Extended Bose–Hubbard model on the hexagonal diamond lattice at fixed chemical potential: moment bootstrap

Each site of the infinite hexagonal diamond lattice (puckered honeycomb layers, joined by axial bonds) holds any number of bosons, n = b†b. A site has 3 layer bonds and 1 axial bond.
H = −Σ_layer (b_i†b_j + h.c.) − ½ Σ_axial (b_i†b_j + h.c.) + Σ_layer n_i n_j + ½ Σ_axial n_i n_j + (5/2) Σ n_i(n_i − 1) − (15/2) Σ n_i.
Bound e, the lowest energy per site over all particle numbers.

Bounds and proved ranges are rounded outwards (lower ends down, upper ends up). Gaps come from the rounded bounds.

For a first lower bound, dropping (b_i − b_j)†(b_i − b_j) ≥ 0 and n_i n_j ≥ 0 from every bond leaves (5/2)n(n − 1) − 11n on each site. For n = 0, 1, 2, … this convex function starts 0, −11, −17, −18, −14, −5, so e ≥ −18.

Trial states give the upper bounds −8.414 from a mean-field product with ⟨n⟩ = 1.46 and |⟨b⟩| = 1.13; −8.536 from a product of clusters of 4 sites.

The bootstrap works with the moments of a large periodic lattice's ground state, which stays a ground state when averaged over the space group, complex conjugation and the global phase. Let 1 be a neighbour of site 0 across a layer bond and 2 be a neighbour across an axial bond, and average over the choices. Then
e = −(15/2)⟨n⟩ + (5/2)⟨b†²b²⟩ − 3⟨b₀†b₁⟩ − ½⟨b₀†b₂⟩ + (3/2)⟨n₀n₁⟩ + ¼⟨n₀n₂⟩.
Minimizing this under constraints that the ground state obeys gives a lower bound. For any operators O, the matrix ⟨O†O′⟩ is positive (positivity), and ⟨[H, O]⟩ = 0 (stationarity). As no O can lower the energy, the matrix G(O, O′) = ½⟨O†[H, O′] + O′†[H, O]⟩ is positive too (stability). For example,
G(b, b) = (15/2)⟨n⟩ − 5⟨b†²b²⟩ + 3⟨b₀†b₁⟩ + ½⟨b₀†b₂⟩ − 3⟨n₀n₁⟩ − ½⟨n₀n₂⟩
G(b†, b†) = −15/2 + 6⟨n⟩ + 5⟨b†²b²⟩ − 3⟨b₀†b₁⟩ − ½⟨b₀†b₂⟩ + 3⟨n₀n₁⟩ + ½⟨n₀n₂⟩
G(n, n) = 3⟨b₀†b₁⟩ + ½⟨b₀†b₂⟩
G(b², b²) = 10⟨b†²b²⟩ − 10⟨b†³b³⟩ + 6⟨b₀†²b₀b₁⟩ + ⟨b₀†²b₀b₂⟩ − 6⟨b₀†²b₁†b₀²b₁⟩ − ⟨b₀†²b₂†b₀²b₂⟩
G(b†b², b†b²) = (5/2)⟨b†²b²⟩ − (15/2)⟨b†³b³⟩ − 5⟨b†⁴b⁴⟩ + 6⟨b₀†²b₀b₁⟩ + ⟨b₀†²b₀b₂⟩ − 3⟨b₀†²b₁†b₀²b₁⟩ − ½⟨b₀†²b₂†b₀²b₂⟩ + 3⟨b₀†³b₀²b₁⟩ + ½⟨b₀†³b₀²b₂⟩ − 3⟨b₀†³b₁†b₀³b₁⟩ − ½⟨b₀†³b₂†b₀³b₂⟩
G(b†², b†²) = −20 + 34⟨n⟩ + 50⟨b†²b²⟩ + 10⟨b†³b³⟩ − 12⟨b₀†b₁⟩ − 2⟨b₀†b₂⟩ + 24⟨n₀n₁⟩ + 4⟨n₀n₂⟩ − 6⟨b₀†²b₀b₁⟩ − ⟨b₀†²b₀b₂⟩ + 6⟨b₀†²b₁†b₀²b₁⟩ + ⟨b₀†²b₂†b₀²b₂⟩
G(b, b†b²) = (5/2)⟨b†²b²⟩ − 5⟨b†³b³⟩ + 3⟨b₀†²b₀b₁⟩ + ½⟨b₀†²b₀b₂⟩ − 3⟨b₀†²b₁†b₀²b₁⟩ − ½⟨b₀†²b₂†b₀²b₂⟩

The first rung is positivity for the operators 1, b₀², b₀³, and b, b† and n on site 0 and its 4 neighbours. Later rungs add stationarity and stability, which grow with the moments in use, and these groups of operators with their adjoints (not counting any that the first rung has):
hops (8 operators): b_i†b_j, n_j on bonds at site 0
far (24 operators): b within two steps
two-step (36 operators): b_i†b_k for two-step paths that contain site 0
cubics (42 operators): b_i, n_i b_i, n_i b_j, b_i†b_j² on the hops' bonds
pairs (17 operators): b_i², b_i b_j there
quartics (25 operators): b_i†²b_i², b_i†²b_i b_j, n_i n_j there
integers: ⟨O†(n₀ − m)(n₀ − m − 1)O′⟩ is positive, for m = 0…3 and O of degree 2 or less
Each dual certificate is checked in interval arithmetic. Its residual is controlled by a priori bounds ⟨b†ᵏbᵏ⟩ ≤ 3.2, 7.1, 13, 20, … for k = 1, 2, …, which follow from G(bᵏ, bᵏ) ≥ 0.

Each row keeps the earlier constraints. Where there was a choice, the first column shows the gap that each candidate would leave, and the best was taken. Gaps to −8.536 are relative to the size of the best trial state's hopping energy, which is 4.49.
gap if added | added | moments | largest matrix | e ≥ | gap | seconds (other candidates excluded)
– | first rung | 11 | 6 | −10.721 | 49% | 0.02
– | stationarity and stability | 34 | 6 | −10.721 | 49% | 0.03
hops 15%, far 49%, two-step 24%, cubics 30%, pairs 49%, quartics 45%, integers 45% | hops | 114 | 14 | −9.205 | 15% | 0.05
far 15%, two-step 11%, cubics 12%, pairs 13%, quartics 11%, integers 15% | two-step | 169 | 50 | −9.045 | 11% | 0.1
far 11%, cubics 10%, pairs 9.2%, quartics 8.8%, integers 11% | quartics | 342 | 75 | −8.931 | 8.8% | 0.3
far 8.4%, cubics 8.0%, pairs 8.6%, integers 8.8% | cubics | 733 | 75 | −8.896 | 8.0% | 1
far 7.1%, pairs 8.0%, integers 8.0% | far | 1130 | 75 | −8.854 | 7.1% | 3
pairs 7.1%, integers 7.0% | integers | 1141 | 75 | −8.852 | 7.0% | 4
– | pairs | 1141 | 75 | −8.852 | 7.0% | 3
The last rung has 87 stationarity equations. Its gap is 9.2% without stability, 8.3% without hops, 8.2% without cubics, 8.1% without two-step, 8.0% without far, 7.8% without quartics, 7.2% without stationarity, 7.1% without integers and still 7.0% without pairs.

Some optimal moments of the first and last rungs follow. They are uncertified, and quantities at an optimum use their unrounded values. Extremizing a moment on the last rung, with the energy held below the best trial state's, proves a range for it. A dash marks a first-rung moment that isn't in e.
moment | first rung | last rung | proved range
⟨n⟩ | 1.59 | 1.50 | 1.36 to 1.59
⟨b†²b²⟩ | 0.93 | 1.36 | 1.03 to 1.64
⟨b₀†b₁⟩ | 1.59 | 1.34 | 1.09 to 1.42
⟨b₀†b₂⟩ | 1.59 | 1.28 | 0.50 to 1.41
⟨n₀n₁⟩ | 2.52 | 2.07 | 1.64 to 2.33
⟨b†³b³⟩ | – | 0.68 | 0.37 to 0.94
At the last optimum, G(b, b†b²)² ≤ G(b, b) G(b†b², b†b²) reads 0.536² ≤ 1.82 × 2.67. The density is strictly between 1 and 2, which excludes a Mott insulator of integer filling. In all, −8.852 ≤ e ≤ −8.536. Fitted to the last rung's moments, the operator A ≈ b₀ + 0.4n₀b₀ − 0.63 Σ_layer b_j − 0.33 Σ_axial b_j + 0.089n₀ Σ_layer b_j + 0.021n₀ Σ_axial b_j + 0.09 Σ_layer n_j b_j + 0.054 Σ_axial n_j b_j has ⟨A†A⟩ = 0.014 before rounding, against 1.5 for its first term alone, so its square is a nearly tight constraint.

With stationarity, stability, hops, two-step and quartics added, at other chemical potentials:
coefficient of Σ n | e ≥ | trial state's e | ⟨n⟩
−5 | −5.59 | −5.23 | 0.95 to 1.32
−25/4 | −7.17 | −6.79 | 1.11 to 1.47
−35/4 | −10.89 | −10.47 | 1.42 to 1.77
−10 | −13.04 | −12.59 | 1.57 to 1.92